Borromean windows of AAABB and its parts, in soft-core wells

Particles move in the three-dimensional continuum at zero total momentum, with H = Σkᵢpᵢ² + gΣxᵢⱼ v(rᵢⱼ), p = −i∇ and v(r) = 1.5 exp(−(r/0.7)²) − exp(−r²). Here k = ħ²/2m is 1 for A and 1 for B, and x is 0.5 for AA, 1 for AB and 0.8 for BB. Like particles are bosons. For AAA, AAB, ABB, AAAB, AABB and AAABB, numbered as written, bound the critical g above which H has negative spectrum. Which can be bound while none of their parts is?

Bounds are rounded outwards (lower ones down, upper ones up), which can only narrow a proved window. The table's ratios come from the printed bounds, and are also rounded outwards.

Counting nodes at zero energy shows that p² + gv first binds at g₀ ∈ [7.2314, 7.2315]. So a pair binds at g₀(kᵢ + kⱼ)/x, which is in [28.925, 28.926] for AA, [14.462, 14.463] for AB and [18.078, 18.079] for BB.
If the kinetic energy T is at least Σaᵢⱼpᵢⱼ², with each pᵢⱼ conjugate to rᵢⱼ, then H ≥ 0 for g ≤ g₀ min(a/x). The naive shares (kᵢ + kⱼ)/(number of bodies − 1) drop each pair's overall motion, and Hall and Post's (kᵢ + kⱼ)(mᵢ + mⱼ)/Σm do not. Better still, take a simplex with squared edges Dᵢⱼ, put (Dⱼₗ − Dᵢₗ)/2Dᵢⱼ of each spectator's pₗ into pᵢⱼ, match T whenever pᵢ = −pⱼ and the rest vanish, and tune D until a is nearly proportional to x. Shares and their equations are exact rationals, used unrounded, and decimals of a/x are rounded down. In the other direction, a trial state has negative energy above g = ⟨T⟩/⟨−Σxv⟩.

AAA. For AA, the naive a/x = 2 gives 14.462, and Hall and Post's 8/3 gives 19.283.

AAB. For AA and AB, the naive a/x = (2, 1) gives 7.231, and Hall and Post's (8/3, 4/3) gives 9.641. Edges D₁₂ = 26 and D₁₃ = 21 give p₁₂ = (p₁ − p₂)/2 and p₁₃ = (p₁ − p₃)/2 − (5/42)p₂. Matching needs
a₁₂ + (338/441) a₁₃ = 2
(1/4) a₁₂ + (505/441) a₁₃ = 2
so T = (668/841) p₁₂² + (1323/841) (p₁₃² + p₂₃²). Now a/x ≥ (1.588, 1.573), and nothing binds up to 11.374.

ABB. For AB and BB, the naive a/x = (1, 5/4) gives 7.231, and Hall and Post's (4/3, 5/3) gives 9.641. Edges D₁₂ = 21 and D₂₃ = 23 give p₁₂ = (p₁ − p₂)/2 + (1/21)p₃ and p₂₃ = (p₂ − p₃)/2. Matching needs
1.2046 a₁₂ + (1/4) a₂₃ ≈ 2
0.5998 a₁₂ + a₂₃ ≈ 2
so T ≈ 1.422 (p₁₂² + p₁₃²) + 1.147 p₂₃². Now a/x ≥ (1.422, 1.433), and nothing binds up to 10.283.

AAAB. For AA and AB, the naive a/x = (4/3, 2/3) gives 4.820, and Hall and Post's (2, 1) gives 7.231. Edges D₁₂ = 5 and D₁₄ = 4 give p₁₂ = (p₁ − p₂)/2 and p₁₄ = (p₁ − p₄)/2 − (1/8)(p₂ + p₃). Matching needs
(3/2) a₁₂ + (25/32) a₁₄ = 2
(1/2) a₁₂ + (41/32) a₁₄ = 2
so T = (32/49) (p₁₂² + p₁₃² + p₂₃²) + (64/49) (p₁₄² + p₂₄² + p₃₄²). Now a/x ≥ (64/49, 64/49), and nothing binds up to 9.445.

AABB. For AA, AB and BB, the naive a/x = (4/3, 2/3, 5/6) gives 4.820, and Hall and Post's (2, 1, 5/4) gives 7.231. Edges D₁₂ = 70, D₁₃ = 62 and D₃₄ = 61 give p₁₂ = (p₁ − p₂)/2, p₁₃ = (p₁ − p₃)/2 − (2/31)p₂ − (1/124)p₄ and p₃₄ = (p₃ − p₄)/2. Matching needs
a₁₂ + 1.2747 a₁₃ ≈ 2
(1/4) a₁₂ + 1.4510 a₁₃ + (1/4) a₃₄ ≈ 2
0.9680 a₁₃ + a₃₄ ≈ 2
so T ≈ 0.5682 p₁₂² + 1.123 (p₁₃² + p₁₄² + p₂₃² + p₂₄²) + 0.9127 p₃₄². Now a/x ≥ (1.136, 1.123, 1.140), and nothing binds up to 8.120.

AAABB. For AA, AB and BB, the naive a/x = (1, 1/2, 5/8) gives 3.615, and Hall and Post's (8/5, 4/5, 1) gives 5.785. Edges D₁₂ = 66, D₁₄ = 57 and D₄₅ = 53 give p₁₂ = (p₁ − p₂)/2, p₁₄ = (p₁ − p₄)/2 − (3/38)(p₂ + p₃) − (2/57)p₅ and p₄₅ = (p₄ − p₅)/2. Matching needs
(3/2) a₁₂ + 1.3407 a₁₄ ≈ 2
(1/2) a₁₂ + (125/76) a₁₄ + (1/4) a₄₅ = 2
1.2969 a₁₄ + a₄₅ ≈ 2
so T ≈ 0.4807 (p₁₂² + p₁₃² + p₂₃²) + 0.9539 (p₁₄² + p₁₅² + p₂₄² + p₂₅² + p₃₄² + p₃₅²) + 0.7629 p₄₅². Now a/x ≥ (0.9614, 0.9538, 0.9536), and nothing binds up to 6.895.

Sums of correlated Gaussians (their number and time in brackets) give upper bounds. The last column is the critical g relative to the g at which one of the cluster's pairs first binds, so it is at most 1.
cluster | critical g ≥ | ≤, small basis | ≤, large basis | ratio
AAA | 19.283 | 23.163 (8, 0.2 s) | 23.035 (32, 2.1 s) | [0.666, 0.797]
AAB | 11.374 | 13.535 (8, 0.09 s) | 13.333 (32, 0.7 s) | [0.786, 0.922]
ABB | 10.283 | 12.443 (8, 0.09 s) | 12.280 (32, 1.1 s) | [0.710, 0.850]
AAAB | 9.445 | 11.970 (6, 0.2 s) | 11.798 (28, 2.7 s) | [0.653, 0.816]
AABB | 8.120 | 10.373 (10, 0.3 s) | 10.291 (48, 6.7 s) | [0.561, 0.712]
AAABB | 6.895 | 9.072 (6, 0.7 s) | 8.980 (28, 15 s) | [0.476, 0.621]
AAA is bound with no bound part for 23.035 < g ≤ 28.925. AAB is bound with no bound part for 13.333 < g ≤ 14.462. ABB is bound with no bound part for 12.280 < g ≤ 14.462. AAAB has negative spectrum before any pair does, but AAB is only excluded up to 11.374, so which of them binds first is undecided. AABB has negative spectrum before any pair does, but ABB is only excluded up to 10.283, so which of them binds first is undecided. AAABB has negative spectrum before any pair does, but AABB is only excluded up to 8.120, so which of them binds first is undecided.